The ground-state spin of Fe₇ as a sulfide-bridged vertex-sharing double cubane

Sites 1, 2, 3, 5, 6, 7 are Fe³⁺ (s = 5/2); site 4 is Fe²⁺ (s = 2). H = Σ J Sᵢ·Sⱼ over 12 bonds (model values, cm⁻¹):
J = 200 on 1–2, 1–3, 1–4, 2–3, 2–4, 3–4, 4–5, 4–6, 4–7, 5–6, 5–7, 6–7
Without diagonalizing, which total spin from 0 to 17 has the least energy E(S)? M is the total Sᶻ.

Bounds are rounded outwards (lower ones down, upper ones up). Differences and the percentage come from the printed bounds.

Lieb–Mattis fails on the loop 1–2–3–1, with its 3 antiferromagnetic bonds. A best collinear state turns 2, 4, 5 down and frustrates 1–3, 2–4, 4–5, 6–7, for an energy −13500 + 2×4500 = −4500 and |M| = 3.

S(A) sums the spins on the sites A, and a ⊗ b → c gives the sizes of two spins and of their sum. In a coupled state Sᵢ acts as gᵢS(A) (projection theorem), with g = 1 at first. Joining A to B adds the energy K times the product S(A)·S(B), where K = Σ J gᵢgⱼ over the bonds between them:
  S₆ with S₇, 5/2 ⊗ 5/2 → 1: product (2 − 8.75 − 8.75)/2 = −7.75, K = 200, energy −1550; g scales by 1/2 and 1/2.
  S₂ with S₃, 5/2 ⊗ 5/2 → 1: product (2 − 8.75 − 8.75)/2 = −7.75, K = 200, energy −1550; g scales by 1/2 and 1/2.
  S₁ with S(2,3), 5/2 ⊗ 1 → 3/2: product (3.75 − 8.75 − 2)/2 = −3.5, K = 2×200×(1/2) = 200, energy −700; g scales by (8.75 − 3.5)/3.75 = 7/5 and −2/5.
  S₅ with S(6,7), 5/2 ⊗ 1 → 3/2: product (3.75 − 8.75 − 2)/2 = −3.5, K = 2×200×(1/2) = 200, energy −700; g scales by (8.75 − 3.5)/3.75 = 7/5 and −2/5.
  S(1,2,3) with S(5,6,7), 3/2 ⊗ 3/2 → 3: product (12 − 3.75 − 3.75)/2 = 2.25, K = 0, energy 0; g scales by 1/2 and 1/2.
  S(1,2,3,5,6,7) with S₄, 3 ⊗ 2 → 1: product (2 − 12 − 6)/2 = −8, K = 2×200×(7/10) + 4×200×(−1/10) = 200, energy −1600.
So min E ≤ −2×1550 − 2×700 − 1600 = −6100, with S = 1. DMRG finds nothing lower, which leaves E(1) ≤ −6100. Any sector with a lower bound above that is out.

Split H − 300M into solvable pieces, whose minima add up to a lower bound. M′ is a piece's own M:
  100 S(1,2,3,4)² − 300M′ is least at spin 1/2: 100×0.75 − 300×(1/2) = −75; likewise S(4,5,6,7)²
The pieces' fields total 300 on 1, 2, 3, 5, 6, 7; 2×300 = 600 on 4. The field in excess on single spins costs at most 300×2 = 600. Subtract the squares' s(s+1) terms, 6450. The sum is −2×75 − 600 − 6450 = −7200, so at M = S, E(S) ≥ −7200 + 300S. That reaches −6100 at S ≈ 3.67, and excludes S ≥ 4.

A moment bound minimizes ⟨H⟩ requiring only ⟨O†O⟩ ≥ 0 for spin polynomials O of a given degree (at degree 3, scalars and vectors on connected sites), and that S² acts as S(S+1) in the moments used. Optimality adds two facts about a sector's lowest state: ⟨[H, Sᵢ·Sⱼ×Sₖ]⟩ = 0, and ⟨[O, [H, O]]⟩ ≥ 0 for O = Σ c Sᵢ·Sⱼ. Certified bounds on E(S) (costs are for S = 1), with a dash where one wasn't run:
S | multiplets | degree 1 (3 moments, <0.1 s) ≥ | degree 2 (19, <0.1 s) ≥ | + optimality (19, 0.1 s) ≥ | + degree 3 (62, 0.3 s) ≥ | trial ≤
0 | 475 | −6150.1 | −6050.1 | −6050.1 | −6050.1 | −5999.9
1 | 1365 | −6396.5 | −6104.7 | −6104.6 | −6100.1 | −6100.0
2 | 2085 | −6450.1 | −6056.1 | −6056.1 | −6050.1 | −5999.9
3 | 2555 | −6398.6 | −5906.9 | – | – | –
The spins not listed are already excluded.

Degree 1 removes none; degree 2 removes S = 0, 2 and 3. E(1) is enclosed to 0.1 cm⁻¹ (0.0016% of 6100). So the ground state has S = 1, and not the collinear 3. The lowest level of another spin lies between −6050.1 + 6100 = 49.9 and −5999.9 + 6100.1 = 100.2 cm⁻¹ higher.

Uncertified mean ⟨Sᶻᵢ⟩ at M = S = 1 in the last relaxation (trial state in brackets): 0.33 (0.33) on {1,2,3,5,6,7}, −1.00 (−1.00) on {4}. Over all sites they add up to M, apart from rounding.